Moment hierarchy for a compass–Γ-type model on the kagome lattice with fully connected hexagons, K = (−1, −1, −1), Γ = −0.3

Spins 1/2 with Pauli matrices σ = (X, Y, Z) sit on the infinite kagome lattice with fully connected hexagons. Its 2D cell has three sites (A1 to A3), and A2(0,1) is A2 shifted by (0,1) cells. Each cell's 15 bonds form three symmetry classes:
class 1, K₁ = −1: x-bonds A1–A2, A1–A2(0,1), A1–A3, A1–A3(−1,1), A2–A3, A2–A3(−1,0) (making a connected net)
class 2, K₂ = −1: x-bonds A1–A2(1,0), A1–A2(−1,1), A1–A3(−1,0), A1–A3(0,1), A2–A3(0,−1), A2–A3(−1,1) (second neighbours, making separate nets)
class 3, K₃ = −1: y-bonds A1–A1(1,0), A2–A2(1,−1), A3–A3(0,1) (diameters of the hexagons, making chains)
H = Σ K σᵞᵢσᵞⱼ + Γ Σ (σᵅᵢσᵝⱼ + σᵝᵢσᵅⱼ) counts each bond once, with Γ = −0.3. Here γ is the bond's own axis, and α and β are the other two. Bound the ground-state energy per site, e.

Bounds and proved ranges are rounded outwards (lower ends down, upper ends up). Gaps and percentages come from the printed numbers.

Let k₁, k₂, k₃ be the means of ⟨σᵞσᵞ⟩ over each class and g₁, g₂, g₃ those of ⟨σᵅσᵝ + σᵝσᵅ⟩ over each class. Then e = −2k₁ − 2k₂ − k₃ − 0.6 g₁ − 0.6 g₂ − 0.3 g₃. One bond is diagonal in Bell states, with levels 1, 1, −0.4, −1.6. Term by term, e ≥ −5 × 1.6 = −8.0000.

Any state bounds e from above. These repeat a unit along the given cell vectors, perhaps with commuting or disjoint gates on top, so that interval arithmetic can evaluate them on the infinite lattice.
optimized unit | repeated by | e ≤
three unentangled spins | (1,0) (0,1) | −4.0253
three spins with 15 commuting gates exp(−iθSᶻSᶻ), one a bond, in local axes | (1,0) (0,1) | −4.0983
one 15-site cluster | (2,−3) (1,1) | −4.0757
one 12-site cluster joined by three 4-site gates | (2,0) (0,2) | −4.1002

The matrix ⟨P†Q⟩ over any list of operators is positive semidefinite in every state. A ground state averaged over symmetries keeps its energy, so entries can be equated under translations and 12 point operations, and many vanish or coincide by spin symmetries and time reversal. Optimizing over the remaining entries, or moments, is a semidefinite program, whose dual certificate is verified in interval arithmetic. The list is centred on A1, with 1 included, and reach is the sum of an operator's sites' distances from the centre, in bonds. For example, with A1, A2, A2(1,0), A1(1,0) as sites 0 to 3, the matrix's real part includes
P \ Q | X₀ | X₁ | X₂ | iZ₀Z₁ | iZ₀Z₂
X₀ | 1 | k₁ | k₂ | (1/2)g₁ | (1/2)g₂
X₁ | k₁ | 1 | ⟨X₁X₂⟩ | (1/2)g₁ | 0
X₂ | k₂ | ⟨X₁X₂⟩ | 1 | 0 | (1/2)g₂
iZ₀Z₁ | (1/2)g₁ | (1/2)g₁ | 0 | 1 | ⟨Z₁Z₂⟩
iZ₀Z₂ | (1/2)g₂ | 0 | (1/2)g₂ | ⟨Z₁Z₂⟩ | 1

rung | operators added (how many) | moments | e ≥ | relative gap to −4.1002 | seconds
1 | X, Y, Z to reach 1 (33); H's own bond strings to reach 1 (30) | 60 | −4.1677 | 1.6% | <0.1
2 | X, Y, Z to reach 2 (123); H's own bond strings to reach 2 (96) | 723 | −4.1599 | 1.5% | 1
3 | other Pauli strings on bonds to reach 1 (60) | 1276 | −4.1291 | 0.70% | 3
4 | X, Y, Z to reach 3 (267) | 1522 | −4.1255 | 0.62% | 9

Starting from rung 3's −4.1291, each group of operators is either dropped or extended by one shell:
operators | e ≥ if dropped | next reach (how many) | moments | e ≥ if extended
X, Y, Z | −4.1566 | 3 (267) | 1522 | −4.1255
H's own bond strings | −4.1300 | not run | – | –
other Pauli strings on bonds | −4.1599 | not run | – | –
Dropping other Pauli strings on bonds costs most, 0.0308 or 107% of that rung's gap.

Rung 4 raises the −8.0000 found by hand to −4.1255, with a separate certificate that isn't printed. So −4.1255 ≤ e ≤ −4.1002, which is 0.0749 to 0.1002 below the unentangled state's −4.0253. Minimizing and maximizing a mean under rung 3 and e ≤ −4.1002 bounds it too.
symmetry-averaged mean | rung 4, uncertified | best trial state | proved range
k₁ | 0.964 | 0.972 | 0.915 to 0.991
k₂ | 0.963 | 0.971 | 0.914 to 0.991
k₃ | 0.081 | 0.063 | not run
g₁ | 0.111 | 0.083 | not run
g₂ | 0.109 | 0.075 | not run
g₃ | 0.193 | 0.188 | 0.001 to 0.383

At other values of Γ, rung 3 and a state with commuting gates, its repeating unit and angles chosen afresh for each row, give these bounds, beside some of the rung's uncertified means:
Γ | e ≥ | e ≤ | relative gap | g₁ | g₂ | g₃
−0.9 | −5.2749 | −5.1501 | 2.4% | 0.67 | 0.67 | 0.73
−0.7 | −4.6845 | −4.5859 | 2.2% | 0.44 | 0.44 | 0.65
−0.5 | −4.3195 | −4.2562 | 1.5% | 0.23 | 0.23 | 0.40
−0.1 | −4.0459 | −4.0381 | 0.19% | 0.04 | 0.04 | 0.06
0.1 | −4.0459 | −4.0381 | 0.19% | −0.04 | −0.04 | −0.06
0.5 | −4.3195 | −4.2562 | 1.5% | −0.23 | −0.23 | −0.40